Delsarte–Yudin bounds for 31 particles on a circle with the harmonic contact repulsion max(0, 1 − r/1.1)²

N = 31 classical particles lie on the unit circle in ℝ², and r is the chord between two. The energy E sums max(0, 1 − r/1.1)² over all 465 pairs, and E₀ is its minimum. Particles may coincide.

Bounds are rounded outwards (lower ones down, upper ones up). Gaps and the slack on the trial come from the printed bounds, and shares of the slack are rounded so that they add up.

Write max(0, 1 − r/1.1)² as f(t), with t = x·y = 1 − r²/2. For a pair at the angle θ put P_k(t) = cos kθ. By the addition theorem, each structure factor S_k = 1 + (2/31) Σ_pairs P_k(t) is a sum of squares. For h = Σ c_k P_k,
E = 480.5 c₀ − 15.5 h(1) + Σ_pairs (f − h) + 15.5 Σ_(k≥1) c_k S_k,
so E₀ ≥ 480.5 c₀ − 15.5 h(1) if h ≤ f and c₁, c₂, … ≥ 0. Numerically f = 0.119 + 0.222 P₁ + 0.183 P₂ + 0.133 P₃ + 0.0853 P₄ + 0.0505 P₅ + 0.0306 P₆ + 0.0216 P₇ + 0.0178 P₈ + … No coefficient with 1 ≤ k ≤ 20 is below −10⁻⁵.

Linear programs find h, and interval arithmetic proves h ≤ f. The dual optimum (uncertified) gives a particle w partners at each contact point t, and its first negative S_k shows the least degree worth trying next. Up to degree 1 nothing beats h = 0 noticeably.
degree | t (w) with w ≥ 0.01 | f(t) | lower bound | next S_k ≤ −0.002 (k ≤ 31) | seconds
2 | −1 (10.2), 0.466 (19.8) | 0, 0.004 | 1.1 | S₃ = −29 | 0.04
3 | −0.712 (15.3), 0.677 (14.7) | 0, 0.073 | 16.4 | S₄ = −29 | 0.07
4 | −1 (6.2), −0.32 (12.3), 0.782 (11.6) | 0, 0, 0.16 | 28.7 | S₅ = −29 | 0.03
5 | −0.868 (10.3), −0.013 (10.2), 0.842 (9.5) | 0, 0, 0.239 | 35.46 | S₆ = −29 | 0.04
7 | −0.927 (7.5), −0.421 (7.1), 0.064 (2), 0.417 (6.5), 0.908 (6.8) | 0, 0, 0, 0.0003, 0.372 | 39.23 | S₈ = −24 | 0.06
9 | −0.952 (6.2), −0.592 (6.2), −0.009 (6.1), 0.573 (6.1), 0.934 (5.5) | 0, 0, 0, 0.026, 0.449 | 40.41 | S₁₀ = −28 | 0.05
12 | −1 (2.3), …, 0.153 (2.5), 0.425 (3.6), 0.753 (4.3), 0.958 (3.9) | 0, …, 0, 0.001, 0.13, 0.542 | 41.810 | S₁₃ = −20 | 0.04
31 | −0.995 (1.9), …, 0.732 (1.7), 0.837 (1.7), 0.922 (1.9), 0.98 (2) | 0, …, 0.112, 0.231, 0.411, 0.669 | 42.4333 | – | 0.1

The best of 300 descents has, numerically, the same distances around every particle, with t from −0.995 to 0.980. Its S_k start 0, 0, 0, 0, 0, 0, 0, 0. Its verified energy gives 42.4333 ≤ E₀ ≤ 42.4544. Random positions average 55.15, so the correlation energy (the amount that the upper bound saves) is 12.70. Relative to the correlation energy, the gap is 326% at degree 2, 205% at 3, 108% at 4, 55% at 5, 25% at 7, 16% at 9, 5.1% at 12 and 0.17% at 31.

A short certificate is exactly
h = 0.10798 + 0.2046 P₁ + 0.1676 P₂ + 0.1179 P₃ + 0.0707 P₄ + 0.0365 P₅ + 0.0175 P₆ + 0.0096 P₇ + 0.0064 P₈ + 0.0035 P₉,
with h ≤ f proved on 26 subintervals. It has h(1) = 0.74228 against f(1) = 1, so E₀ ≥ 40.37. Its slack on the trial is 2.08. From unrounded values, the S_k supply under 0.1% of that. The table shares out the rest, assigning the trial's pairs to the nearest local minimum of f − h.
t | P₁, P₂, P₃, P₄, P₅, P₆, P₇, P₈, P₉ | f | h | pairs | share of slack
−0.951 | −0.951, 0.809, −0.587, 0.308, 0.001, −0.31, 0.589, −0.81, 0.952 | 0 | −0.00008 | 93 | 4.4%
−0.594 | −0.594, −0.294, 0.944, −0.827, 0.039, 0.781, −0.966, 0.367, 0.53 | 0 | −0.00007 | 93 | 5.4%
−0.01 | −0.01, −1, 0.03, 0.999, −0.05, −0.998, 0.07, 0.997, −0.09 | 0 | −0.00001 | 93 | 9.5%
0.575 | 0.575, −0.339, −0.965, −0.77, 0.078, 0.861, 0.911, 0.187, −0.696 | 0.02620 | 0.02610 | 93 | 16.9%
0.934 | 0.934, 0.745, 0.457, 0.109, −0.253, −0.582, −0.834, −0.976, −0.989 | 0.44851 | 0.44836 | 93 | 63.8%

The same h gives E₀ ≥ 0.05399N² − 0.37114N for every N.
N | lower | upper
29 | 34.64 | 36.32
30 | 37.45 | 39.33
31 | 40.37 | 42.4544
32 | 43.40 | 45.69
33 | 46.54 | 49.03